Three charges in a plane: a lower bound from the local energy, built term by term

Particles 1, 2 and 3 move in the xy plane with masses 1, 10 and 2 and charges −1, −1 and 1.5, and their centre of mass is at rest. The distances of 1 and 2 from 3 are a and b, and from each other u. Throughout, ∇² stands for Σ∇ᵢ²/mᵢ and ∇f·∇g for Σ∇ᵢf·∇ᵢg/mᵢ, summed over the moving particles. E is the ground-state energy. In units with ħ = 1, in which the Coulomb energy of unit charges at unit distance is 1,
  H = −∇²/2 + V, with V = −3/(2a) − 3/(2b) + 1/u.
A large variational calculation gives E ≈ −8.0633 (computed), and the continuum starts at −7.5. The task is to prove a lower bound without a basis set.

The configurations are |a − b| ≤ u ≤ a + b. The cosines of the triangle's angles at 1, 2 and 3 are c₁ = (a² + u² − b²)/(2au), c₂ = (b² + u² − a²)/(2bu) and c = (a² + b² − u²)/(2ab). The lowest state is unique and has no nodes, so it is a function of a, b and u. With Δ = ∇²,
  |∇a|² = 3/2, |∇b|² = 3/5, |∇u|² = 11/10, ∇a·∇b = c/2, ∇a·∇u = c₁, ∇b·∇u = c₂/10, Δa = 3/(2a), Δb = 3/(5b), Δu = 11/(10u).

The local energy of φ = exp(−S) is
  W = Hφ/φ = V + ΔS/2 − |∇S|²/2.
For any state ψ of this form, integration by parts gives ⟨ψ|H − W|ψ⟩ = ∫|∇ψ − ψ∇φ/φ|²/2 ≥ 0, so E ≥ inf W (Barta's inequality). Here S must be finite inside the region. It may have cusps, but no kink across a surface, which would add a delta function to W. W is concave in the coefficients of S, so optimizing them is a convex problem with one constraint for each configuration, and only a few constraints are active. Adding a multiple of f to S changes W at the rate Δf/2 − ∇S·∇f. It can raise the best bound by at most its coefficient times the sum of these rates, weighted by the active constraints' Lagrange multipliers. Limits are for ε → 0⁺. Where W diverges, the constraint is that its leading coefficient is not negative, and the rates are those of that coefficient. The rates use the printed coefficients. Multipliers and optimized values are only computed. The multipliers add up to 1, apart from those where W diverges, and negligible ones are left out. “Proved” means that W ≥ the bound, with its denominators cleared, was verified rigorously for all configurations by Bernstein subdivision. Proved bounds are rounded down, and the gaps and their percentages come from the bounds and E as printed.

Start with S = αa + βb + γu, for which
  W = 3(α − 2)/(4a) + 3(β − 5)/(10b) + (11γ + 20)/(20u) − 3α²/4 − 3β²/10 − 11γ²/20 − αβc/2 − αγc₁ − βγc₂/10.
With γ = 0, β = 5 and α = 2, E ≥ −15.5 is proved, which leaves a gap of 7.4 to the computed E.
At the optimum, the active constraints are:
  (1) a = 1/ε + 0.5, b = 0.5, u = 1/ε (particle 1 far away, in line on the same side of 3): W → −3α²/4 − αβ/2 − αγ − 3β²/10 + βγ/10 − 11γ²/20 + 3β/5 − 3, multiplier 0.5
  (2) a = 0.5, b = 1/ε + 0.5, u = 1/ε (particle 2 far away, in line on the same side of 3): W → −3α²/4 − αβ/2 + αγ − 3β²/10 − βγ/10 − 11γ²/20 + 3α/2 − 3, multiplier 0.5
  (3) a = 0.5 + ε, b = ε, u = 0.5 (particle 2 at 3, in line on the same side of 3): εW → 0.3β − 1.5, multiplier 12
  (4) a = ε, b = 0.5 + ε, u = 0.5 (particle 1 at 3, in line on the same side of 3): εW → 3α/4 − 3/2, multiplier 6.3
Constraint (1) lies on a = 1/ε + ℓ, b = ℓ, u = 1/ε for some ℓ, where
  W → 3(β − 5)/(10ℓ) − 3(α + β/3 + 2γ/3)²/4 − 13(β − γ)²/60.

Each new term comes from a scan of simple ones, with constants sized from the variational wave function. Every candidate in turn is added, with all the coefficients roughly optimized, and one is picked by how much of the gap it closes, with a penalty for a long Δf. The other candidates shown are sampled afterwards, favouring those that gain, but leaving out any that beat it or nearly tie. Pairs of the candidates shown are tried too, though some may be skipped. A pair is kept only if it looks clearly better than those tried that include the term picked and have no tiny coefficient. The search also tries dropping a term that it added earlier, or changing any constant in it. These tries are reported only when they are adopted.

Round 1. About 180 candidates are tried for a term δf, including these:
  f = u²/(1 + u), Δf = 22/(5(1 + u)) − 11u/(2(1 + u)²) + 11u²/(5(1 + u)³).
  f = (b − u)/(3 + a), Δf = 3/(5b(3 + a)) − 11/(10u(3 + a)) − 3(b − u)/(2a(3 + a)²) + (2c₁ − c)/(3 + a)² + 3(b − u)/(3 + a)³.
  f = ab/(a + b), Δf = (6a⁴ + 4a³b − 5ab³ − 10abu² + 15b⁴)/(10ab(a + b)³).
  f = b²/(0.5 + b), Δf = 12/(5(0.5 + b)) − 3b/(0.5 + b)² + 6b²/(5(0.5 + b)³).
One more from the sample is left out, because its weighted sum of rates is unreliable.
With all the coefficients optimized again:
  f | rates at (1), (2), (3), (4) | weighted sum | best δ | bound
  u²/(1 + u) | −1.5, 1.5, 0, 0 | 0 | no gain (meaning under about 1% of what is left to gain)
  (b − u)/(3 + a) | 0, −1.5, 0.086, 0 | 0.28 | no gain
  ab/(a + b) | −3.4, −4, 0.3, 0.75 | 4.6 | 0.51 | −13.6
  b²/(0.5 + b) | −2.4, −4, 0, 0 | −3.2 | −0.57 | −15.2
Keep ab/(a + b), so that S = αa + βb + γu + δab/(a + b).
With δ = 0.5, γ = 0.3, β = 4.5 and α = 1.6, E ≥ −13.8 is proved, which leaves a gap of 5.7.
At the optimum, the active constraints are:
  (1) a = 1/ε² + 1/ε, b = 1/ε, u = 1/ε² (both far away, in line on the same side of 3): W → −3α²/4 − αβ/2 − αγ − αδ/2 − 3β²/10 + βγ/10 − 3βδ/5 − 11γ²/20 + γδ/10 − 3δ²/10, multiplier 0.87
  (2) a = 1/ε, b = 1/ε² + 1/ε, u = 1/ε² (both far away, in line on the same side of 3): W → −3α²/4 − αβ/2 + αγ − 3αδ/2 − 3β²/10 − βγ/10 − βδ/2 − 11γ²/20 + γδ − 3δ²/4, multiplier 0.13
  (3) a = 1/ε + ε, b = ε, u = 1/ε (particle 2 at 3, particle 1 far away, in line on the same side of 3): εW → 0.3β + 0.3δ − 1.5, multiplier 10
  (4) a = 0.36ε, b = ε, u = 1.36ε (both at 3, in line on opposite sides of 3): the coefficient of 1/ε in W, multiplier 2.5

Round 2. About 180 candidates are tried for a term ηf, including these:
  f = (a − b)²/(0.5 + a + b)².
  f = 1/(3 + a + b), Δf = −3/(2a(3 + a + b)²) − 3/(5b(3 + a + b)²) + (21 + 10c)/(5(3 + a + b)³).
  f = ab/(a + b + u), Δf = (a⁴ − 2a³b + 6a³u + 10a²u² − 20ab³ − 10abu² + 10b⁴ + 15b³u + 10b²u² − 5u⁴)/(10abu(a + b + u)²).
  f = 1/(0.5 + a + b), Δf = −3/(2a(0.5 + a + b)²) − 3/(5b(0.5 + a + b)²) + (21 + 10c)/(5(0.5 + a + b)³).
With all the coefficients optimized again:
  f | rates at (1), (2), (3), (4) | weighted sum | best η | bound
  (a − b)²/(0.5 + a + b)² | 0, 0, 0, 0 | 0 | no gain
  1/(3 + a + b) | 0, 0, 0, −0.26 | −0.65 | −11 | −12.0
  ab/(a + b + u) | −1.89, −2.55, 0.15, 0.285 | 0.24 | 1.2 | −13.4
  1/(0.5 + a + b) | 0, 0, 0, −9.5 | −24 | −0.29 | −10.9
Keep 1/(0.5 + a + b), so that S = αa + βb + γu + δab/(a + b) + η/(0.5 + a + b).
With η = −0.3, δ = 1.6, γ = 1, β = 3.7 and α = 0.6, E ≥ −11 is proved, which leaves a gap of 2.9.
At the optimum, the active constraints are:
  (1) a = 0.492, b = 0.065, u = 0.427 (in line on the same side of 3): multiplier 0.57
  (2) a = 0.078, b = 0.532, u = 0.454 (in line on the same side of 3): multiplier 0.18
  (3) a = 0.077, b = 0.101, u = 0.178 (in line on opposite sides of 3): multiplier 0.16
  (4) a = 1/ε² + 1/ε, b = 1/ε, u = 1/ε² (both far away, in line on the same side of 3): W → −3α²/4 − αβ/2 − αγ − αδ/2 − 3β²/10 + βγ/10 − 3βδ/5 − 11γ²/20 + γδ/10 − 3δ²/10, multiplier 0.09

Round 3. About 180 candidates are tried for a term ζf, including these:
  f = ln(1 + u²), Δf = 22/(5(1 + u²)²).
  f = (b − u)³/(0.3 + a)², Δf = 9(b − u)²/(5b(0.3 + a)²) − 33(b − u)²/(10u(0.3 + a)²) + 3(17 − 2c₂)(b − u)/(5(0.3 + a)²) − 3(b − u)³/(a(0.3 + a)³) + 6(2c₁ − c)(b − u)²/(0.3 + a)³ + 9(b − u)³/(0.3 + a)⁴.
  f = ab/(a + b + u).
  f = ab/(1 + a + b + u).
  f = b²/(0.5 + a + u), Δf = 12/(5(0.5 + a + u)) − 3b²/(2a(0.5 + a + u)²) − 11b²/(10u(0.5 + a + u)²) − 2b(5c + c₂)/(5(0.5 + a + u)²) + 2b²(13 + 10c₁)/(5(0.5 + a + u)³).
  f = (b − u)/(0.5 + b + u), Δf = 3/(5b(0.5 + b + u)) − 11/(10u(0.5 + b + u)) − 3(b − u)/(5b(0.5 + b + u)²) − 11(b − u)/(10u(0.5 + b + u)²) + 1/(0.5 + b + u)² + (17 + 2c₂)(b − u)/(5(0.5 + b + u)³).
  f = ln(0.3 + u), Δf = 33/(u(3 + 10u)²).
With all the coefficients optimized again:
  f | rates at (1), (2), (3), (4) | weighted sum | best ζ | bound
  ln(1 + u²) | 0.51, 1.9, 0.92, 0 | 0.78 | 1.6 | −10.31
  (b − u)³/(0.3 + a)² | −2.9, 0.85, −1.2, −16 | −3.1 | −0.13 | −10.64
  ab/(a + b + u) | 0.43, 2.4, −0.33, −1.7 | 0.47 | 3.6 | −9.75
  ab/(1 + a + b + u) | 0.29, 1.4, 0.17, −1.7 | 0.29 | 3.3 | −10.47
  b²/(0.5 + a + u) | 0.52, −4.8, 1.2, 0 | −0.38 | −0.14 | −10.86
  (b − u)/(0.5 + b + u) | 1.6, −2.9, 2.2, 0 | 0.74 | 0.31 | −10.77
  ln(0.3 + u) | −1.3, 1.4, −2.9, 0 | −0.95 | −0.59 | −10.43
Keep ab/(a + b + u), so that S = αa + βb + γu + δab/(a + b) + η/(0.5 + a + b) + ζab/(a + b + u).
With ζ = 3.6, η = −0.3, δ = −0.28, γ = 0.9, β = 3.5 and α = 0.48, E ≥ −9.8 is proved, which leaves a gap of 1.7.
At the optimum, the active constraints are:
  (1) a = 0.626, b = 0.108, u = 0.518 (in line on the same side of 3): multiplier 0.47
  (2) a = 0.108, b = 0.123, u = 0.203 (123° apart as seen from 3): multiplier 0.35
  (3) a = 1/ε² + 1/ε, b = 1/ε² + 1/ε, u = 2/ε (both far away, in the same direction from 3): multiplier 0.18
  (4) a = 1/ε + ε, b = ε, u = 1/ε (particle 2 at 3, particle 1 far away, in line on the same side of 3): εW → 0.3β + 0.3δ + 0.15ζ − 1.5, multiplier 2.8
  (5) a = ε, b = 1/ε + ε, u = 1/ε (particle 1 at 3, particle 2 far away, in line on the same side of 3): εW → 3α/4 + 3δ/4 + 3ζ/8 − 3/2, multiplier 0.67

Round 4. About 180 candidates are tried for a term κf, including these:
  f = 1/(0.5 + b + u), Δf = −3/(5b(0.5 + b + u)²) − 11/(10u(0.5 + b + u)²) + (17 + 2c₂)/(5(0.5 + b + u)³).
  f = ln(0.5 + b), Δf = 6/(5b(1 + 2b)²).
  f = u²/(0.3 + u), Δf = 22/(5(0.3 + u)) − 11u/(2(0.3 + u)²) + 11u²/(5(0.3 + u)³).
  f = ab/(1 + a + b + u).
With all the coefficients optimized again:
  f | rates at (1), (2), (3), (4), (5) | weighted sum | best κ | bound
  1/(0.5 + b + u) | 1.6, 3.1, 0, 0, 0 | 1.8 | 0.33 | −9.39
  ln(0.5 + b) | −1.9, −0.67, 0, 0.6, 0 | 0.55 | 0.20 | −9.71
  u²/(0.3 + u) | 0.12, 0.84, 0, 0, 0 | 0.35 | 2.1 | −9.13
  ab/(1 + a + b + u) | −0.22, 0.089, −1.8, 0.15, 0.38 | 0.28 | 1.2 | −9.60
Keep u²/(0.3 + u), so that S = αa + βb + γu + δab/(a + b) + η/(0.5 + a + b) + ζab/(a + b + u) + κu²/(0.3 + u).
With κ = 2.1, ζ = 3.9, η = −0.38, δ = −0.2, γ = −0.84, β = 3.25 and α = 0.28, E ≥ −9.17 is proved, which leaves a gap of 1.1.
At the optimum, the active constraints are:
  (1) a = 0.696, b = 0.108, u = 0.626 (46° apart as seen from 3): multiplier 0.54
  (2) a = 0.132, b = 0.142, u = 0.228 (113° apart as seen from 3): multiplier 0.33
  (3) a = 2/ε, b = 1/ε, u = 1/ε (both far away, in line on the same side of 3): multiplier 0.13
  (4) a = 1/ε + ε, b = ε, u = 1/ε (particle 2 at 3, particle 1 far away, in line on the same side of 3): εW → 0.3β + 0.3δ + 0.15ζ − 1.5, multiplier 2.3
  (5) a = ε, b = 1/ε + ε, u = 1/ε (particle 1 at 3, particle 2 far away, in line on the same side of 3): εW → 3α/4 + 3δ/4 + 3ζ/8 − 3/2, multiplier 0.67
  (6) a = 0.5 + ε, b = 0.5, u = ε (particles 1 and 2 together): εW → 11γ/20 − 11ζ/80 + 1, multiplier 0.39
  (7) a = ε, b = ε, u = 2ε (both at 3, in line on opposite sides of 3): εW → 3α/4 + 3β/10 + 11γ/40 − δ/8 − 9ζ/640 − 21η/5 − 5/2, multiplier 0.23

Round 5. About 170 candidates are tried for a term νf, including these:
  f = b²/(5 + a + b + u), Δf = 12/(5(5 + a + b + u)) − 3b²/(2a(5 + a + b + u)²) − 11b²/(10u(5 + a + b + u)²) − b(15 + 10c + 2c₂)/(5(5 + a + b + u)²) + 2b²(16 + 5c + 10c₁ + c₂)/(5(5 + a + b + u)³).
  f = a²/(2 + a + b + u), Δf = 6/(2 + a + b + u) − 3a²/(5b(2 + a + b + u)²) − 11a²/(10u(2 + a + b + u)²) − a(15 + 4c + 8c₁)/(2(2 + a + b + u)²) + 2a²(16 + 5c + 10c₁ + c₂)/(5(2 + a + b + u)³).
  f = b²/(0.5 + a + u)², Δf = 12/(5(0.5 + a + u)²) − 3b²/(a(0.5 + a + u)³) − 11b²/(5u(0.5 + a + u)³) − 4b(5c + c₂)/(5(0.5 + a + u)³) + 6b²(13 + 10c₁)/(5(0.5 + a + u)⁴).
  f = a²/(1 + a + b + u), Δf = 6/(1 + a + b + u) − 3a²/(5b(1 + a + b + u)²) − 11a²/(10u(1 + a + b + u)²) − a(15 + 4c + 8c₁)/(2(1 + a + b + u)²) + 2a²(16 + 5c + 10c₁ + c₂)/(5(1 + a + b + u)³).
  f = ab/(0.5 + a + b), Δf = 3a/(5b(0.5 + a + b)) + 3b/(2a(0.5 + a + b)) + c/(0.5 + a + b) − a(9 + 5c)/(5(0.5 + a + b)²) − b(9 + 2c)/(2(0.5 + a + b)²) + ab(21 + 10c)/(5(0.5 + a + b)³).
With all the coefficients optimized again:
  f | best ν | bound
  b²/(5 + a + b + u) | −0.54 | −9.08
  a²/(2 + a + b + u) | −0.54 | −8.95
  b²/(0.5 + a + u)² | 0.30 | −9.10
  a²/(1 + a + b + u) | −0.57 | −8.91
  ab/(0.5 + a + b) | 0.94 | −8.79
Keep ab/(0.5 + a + b), so that S = αa + βb + γu + δab/(a + b) + η/(0.5 + a + b) + ζab/(a + b + u) + κu²/(0.3 + u) + νab/(0.5 + a + b).
With ν = 0.9, κ = 1.85, ζ = 3.8, η = −0.38, δ = −0.88, γ = −0.86, β = 3.24 and α = 0.214, E ≥ −8.82 is proved, which leaves a gap of 0.76.

So far, S = 0.214a + 3.24b − 0.86u − 0.88ab/(a + b) − 0.38/(0.5 + a + b) + 3.8ab/(a + b + u) + 1.85u²/(0.3 + u) + 0.9ab/(0.5 + a + b)
gives E ≥ −8.82. The gap is 10% of the first one, and 130% of the binding energy. Optimized, all the terms give −8.79, and leaving out one that was added earlier would give:
  without ab/(a + b): −9.09
  without 1/(0.5 + a + b): −12.0
  without ab/(a + b + u): −10.2
  without u²/(0.3 + u): −9.27

The search went further. Those steps are left out, as each gained little or was not proved, but they did lead to a better bound. The best one proved is E ≥ −8.69, which leaves a gap of 0.63, and comes from
  S = 0.172a + 3.24b − 0.81u − 1.27ab/(a + b) − 0.365/(0.5 + a + b) + 4ab/(a + b + u) + 1.8u²/(0.3 + u) + 1.7ab/(0.5 + a + b) − 0.6ab/(3 + a + b).